Handy–Bessis bounds for the asymmetric double well x⁶ − 0.25x⁵ + 0.1x⁴ − 0.5x² − 0.25x

A particle on the whole line has H = ½p² + V, with V = x⁶ − 0.25x⁵ + 0.1x⁴ − 0.5x² − 0.25x and ħ = m = 1. V has a local minimum of −0.321 at x ≈ 0.719; a local minimum of 0.0283 at x ≈ −0.452; a local maximum of 0.0323 at x ≈ −0.275. Bound the lowest level, E₀.

Bounds, including derived ones, are rounded outwards (lower ones down, upper ones up). Widths come from the printed numbers.

The lowest state has no node, so μₜ = ∫xᵗψ dx are the moments of a positive measure. For a test function h, (H − E)h = R with
  R = −0.5h″ + (x⁶ − 0.25x⁵ + 0.1x⁴ − 0.5x² − 0.25x − E)h.
At E = E₀, ∫Rψ dx = 0. Taking h = xᵗ gives
  μₜ₊₆ − 0.25μₜ₊₅ + 0.1μₜ₊₄ − 0.5μₜ₊₂ − 0.25μₜ₊₁ − Eμₜ − 0.5t(t − 1)μₜ₋₂ = 0
With μ₀ = 1, in terms of E, μ₁, μ₂, μ₃, μ₄ and μ₅,
  μ₆ = E + 0.25μ₁ + 0.5μ₂ − 0.1μ₄ + 0.25μ₅
  μ₇ = (20E + 5μ₁ + 80Eμ₁ + 30μ₂ + 40μ₃ − 2μ₄ − 3μ₅)/80
  μ₈ = (1600 − 60E − 15μ₁ + 400Eμ₁ + 70μ₂ + 1600Eμ₂ + 600μ₃ + 806μ₄ − 55μ₅)/1600
  μ₉ = (1600 − 220E + 19145μ₁ − 240Eμ₁ − 170μ₂ + 1600Eμ₂ + 280μ₃ + 6400Eμ₃ + 2422μ₄ + 3169μ₅)/6400

Their Hankel matrix must be positive. For instance,
  μ₄μ₆ − μ₅² = Eμ₄ + 0.25μ₁μ₄ + 0.5μ₂μ₄ − 0.1μ₄² + 0.25μ₄μ₅ − μ₅² ≥ 0
Where that fails, some h has R > 0, which the integral above forbids at E₀. At E = 0,
  h = x⁴ − x³ − 10x² + 5x + 28
  h″ = 12x² − 6x − 20
  R = x¹⁰ − 1.25x⁹ − 9.65x⁸ + 7.4x⁷ + 25.25x⁶ − 6.25x⁵ + 8.05x⁴ − 21.25x² − 4x + 10
R is positive, with minimum 0.57 at x ≈ 0.736. As h > 0 too, the local energy E + R/h exceeds E, and E₀ > 0 (Barta).
At E = 0.9,
  h = x⁶ − 10x⁴ + 40x² − 2x − 46
  h″ = 30x⁴ − 120x² + 80
  R = x¹² − 0.25x¹¹ − 9.9x¹⁰ + 2.5x⁹ + 38.5x⁸ − 12.25x⁷ − 37.4x⁶ + 13.8x⁵ − 30.6x⁴ − 9x³ + 47.5x² + 13.3x + 1.4
R is positive, with minimum 0.48 at x ≈ −0.138. Here h changes sign at x ≈ −1.29 and 1.44. Kept only where h < 0, so that hR < 0, the test function is a trial state of energy below E, so E₀ < 0.9.
The table has the best bounds found as more moments are used, each with an exactly checked h. Diagonalization guides the search for E. The interval's width is relative to the first excitation energy, E₁ − E₀ ≈ 1.77.

moments up to | matrix size | E₀ | width | seconds
x⁶ | 4 | ≥ −0.33 | — | 0.02
x⁸ | 5 | ≥ −0.33 | — | 0.02
x¹⁰ | 6 | ≥ 0.21 | — | 0.03
x¹² | 7 | [0.42, 0.78] | 0.20 | 0.04
x¹⁴ | 8 | [0.42, 0.568] | 0.084 | 0.05
x¹⁶ | 9 | [0.503, 0.565] | 0.035 | 0.06
x²⁰ | 11 | [0.525, 0.5386] | 0.0077 | 0.08
x²⁴ | 13 | [0.5358, 0.5381] | 0.0013 | 0.1
x²⁸ | 15 | [0.53627, 0.53651] | 1.4×10⁻⁴ | 0.2
x³² | 17 | [0.536387, 0.536422] | 2.0×10⁻⁵ | 0.2
x⁴⁰ | 21 | [0.53641365, 0.53641436] | 4.0×10⁻⁷ | 0.4

Any positive factor may multiply both the measure and the test function, which changes the recursion. With moments up to x¹⁴, and factors scaled to the diagonalized state's size:

factor | E₀ | width
exp(−0.4x²) | [0.492, 0.60] | 0.061
exp(−x²) | [0.517, 0.61] | 0.053
exp(−2x²) | [0.48, 0.560] | 0.045
exp(−0.2x⁴) | [0.523, 0.566] | 0.024
exp(−0.6x⁴) | ≤ 0.563 | —
exp(−1.5x⁴) | ≤ 0.69 | —

With the factor exp(−0.2x⁴),
  R = −0.5h″ + 0.8x³h′ + (0.68x⁶ − 0.25x⁵ + 0.1x⁴ + 0.7x² − 0.25x − E)h
  0.68μₜ₊₆ − 0.25μₜ₊₅ + 0.1μₜ₊₄ + 0.1(8t + 7)μₜ₊₂ − 0.25μₜ₊₁ − Eμₜ − 0.5t(t − 1)μₜ₋₂ = 0
At E = 0.52,
  h = x⁸ − 0.6x⁷ − 5x⁶ + 4x⁵ + 20x⁴ − 18x³ − 86x² + 36.2x + 164.6
  h′ = 8x⁷ − 4.2x⁶ − 30x⁵ + 20x⁴ + 80x³ − 54x² − 172x + 36.2
  h″ = 56x⁶ − 25.2x⁵ − 150x⁴ + 80x³ + 240x² − 108x − 172
  R = 0.68x¹⁴ − 0.658x¹³ − 3.15x¹² + 3.91x¹¹ + 19.2x¹⁰ − 20.87x⁹ − 79.85x⁸ + 64.678x⁷ + 145.878x⁶ − 87.81x⁵ − 112.24x⁴ + 45.16x³ + 30.89x² − 5.974x + 0.408
R is positive, with minimum 0.14 at x ≈ 0.0855. Also h > 0, so E₀ > 0.52.
At E = 0.58,
  h = x⁶ − x⁵ − 10x⁴ + 10x³ + 53x² − 23x − 100
  h′ = 6x⁵ − 5x⁴ − 40x³ + 30x² + 106x − 23
  h″ = 30x⁴ − 20x³ − 120x² + 60x + 106
  R = 0.68x¹² − 0.93x¹¹ − 6.45x¹⁰ + 9.2x⁹ + 38.04x⁸ − 32.84x⁷ − 96.28x⁶ + 56.78x⁵ + 100.2x⁴ − 43.55x³ − 34.99x² + 8.34x + 5
R is positive, with minimum 0.51 at x ≈ −0.415. Here h changes sign at x ≈ −1.74 and 1.81, so E₀ < 0.58.

moments up to | E₀ with this factor | width | seconds
x⁶ | ≥ −0.03 | — | 0.02
x⁸ | [−0.03, 1.09] | 0.63 | 0.03
x¹⁰ | [0.487, 0.90] | 0.23 | 0.04
x¹² | [0.489, 0.567] | 0.044 | 0.04
x¹⁴ | [0.523, 0.566] | 0.024 | 0.05
x¹⁶ | [0.523, 0.5405] | 0.0099 | 0.06
x²⁰ | [0.5355, 0.53667] | 6.6×10⁻⁴ | 0.09
x²⁴ | [0.53633, 0.536440] | 6.2×10⁻⁵ | 0.1
x²⁸ | [0.536407, 0.5364160] | 5.1×10⁻⁶ | 0.2
x³² | [0.5364135, 0.53641426] | 4.3×10⁻⁷ | 0.3

Together, these bounds put E₀ in [0.53641365, 0.53641426].

Perturbation theory about the oscillator 2x², whose lowest state is exp(−x²), multiplies that state by 1 + h₁ + h₂ + …, with
  h₁ = (180x + 357x² + 40x³ − 162x⁴ + 24x⁵ − 80x⁶)/960
Its partial sums, of the terms as rounded, compare with the best bounds on E₀ as follows.

order | energy term | sum | (sum − nearer bound)/(E₁ − E₀)
0 and 1 | 201/320 ≈ 0.6281 | 0.6281 | 0.052
2 | ≈ −0.2312 | 0.3969 | −0.079
3 | ≈ 1.3137 | 1.7106 | 0.66
4 | ≈ −16.3554 | −14.6448 | −8.6
5 | ≈ 312.9723 | 298.3275 | 170

Let E* be the lowest level for V = x⁶ − 0.25x⁵ + 0.05x⁴ − 0.5x² − 0.25x. With test functions exp(−0.2x⁴) h,
  R = −0.5h″ + 0.8x³h′ + (0.68x⁶ − 0.25x⁵ + 0.05x⁴ + 0.7x² − 0.25x − E)h
  0.68μₜ₊₆ − 0.25μₜ₊₅ + 0.05μₜ₊₄ + 0.1(8t + 7)μₜ₊₂ − 0.25μₜ₊₁ − Eμₜ − 0.5t(t − 1)μₜ₋₂ = 0
  μ₆ = (100E + 25μ₁ − 70μ₂ − 5μ₄ + 25μ₅)/68
  μ₇ = (2500E + 625μ₁ + 6800Eμ₁ − 50μ₂ − 10200μ₃ − 125μ₄ + 285μ₅)/4624
At E = 0.46,
  h = x⁴ − x³ − 6x² + 2.3x + 12.7
  h′ = 4x³ − 3x² − 12x + 2.3
  h″ = 12x² − 6x − 12
  R = 0.68x¹⁰ − 0.93x⁹ − 3.78x⁸ + 3.014x⁷ + 11.661x⁶ − 6.41x⁵ − 13.375x⁴ + 5.41x³ + 5.075x² − 1.233x + 0.158
R is positive, with minimum 0.089 at x ≈ 0.110. Also h > 0, so E* > 0.46.
At E = 0.57,
  h = x⁶ − x⁵ − 10x⁴ + 10x³ + 50x² − 24x − 93
  h′ = 6x⁵ − 5x⁴ − 40x³ + 30x² + 100x − 24
  h″ = 30x⁴ − 20x³ − 120x² + 60x + 100
  R = 0.68x¹² − 0.93x¹¹ − 6.5x¹⁰ + 9.25x⁹ + 36.5x⁸ − 33.27x⁷ − 94.06x⁶ + 56.12x⁵ + 98.55x⁴ − 44.2x³ − 27.6x² + 6.93x + 3.01
R is positive, with minimum 0.14 at x ≈ −0.347. Here h changes sign at x ≈ −1.75 and 1.87, so E* < 0.57.
Moments up to x³² put E* in [0.5256427, 0.52564349], and E* − E₀ in [−0.01077156, −0.01077016].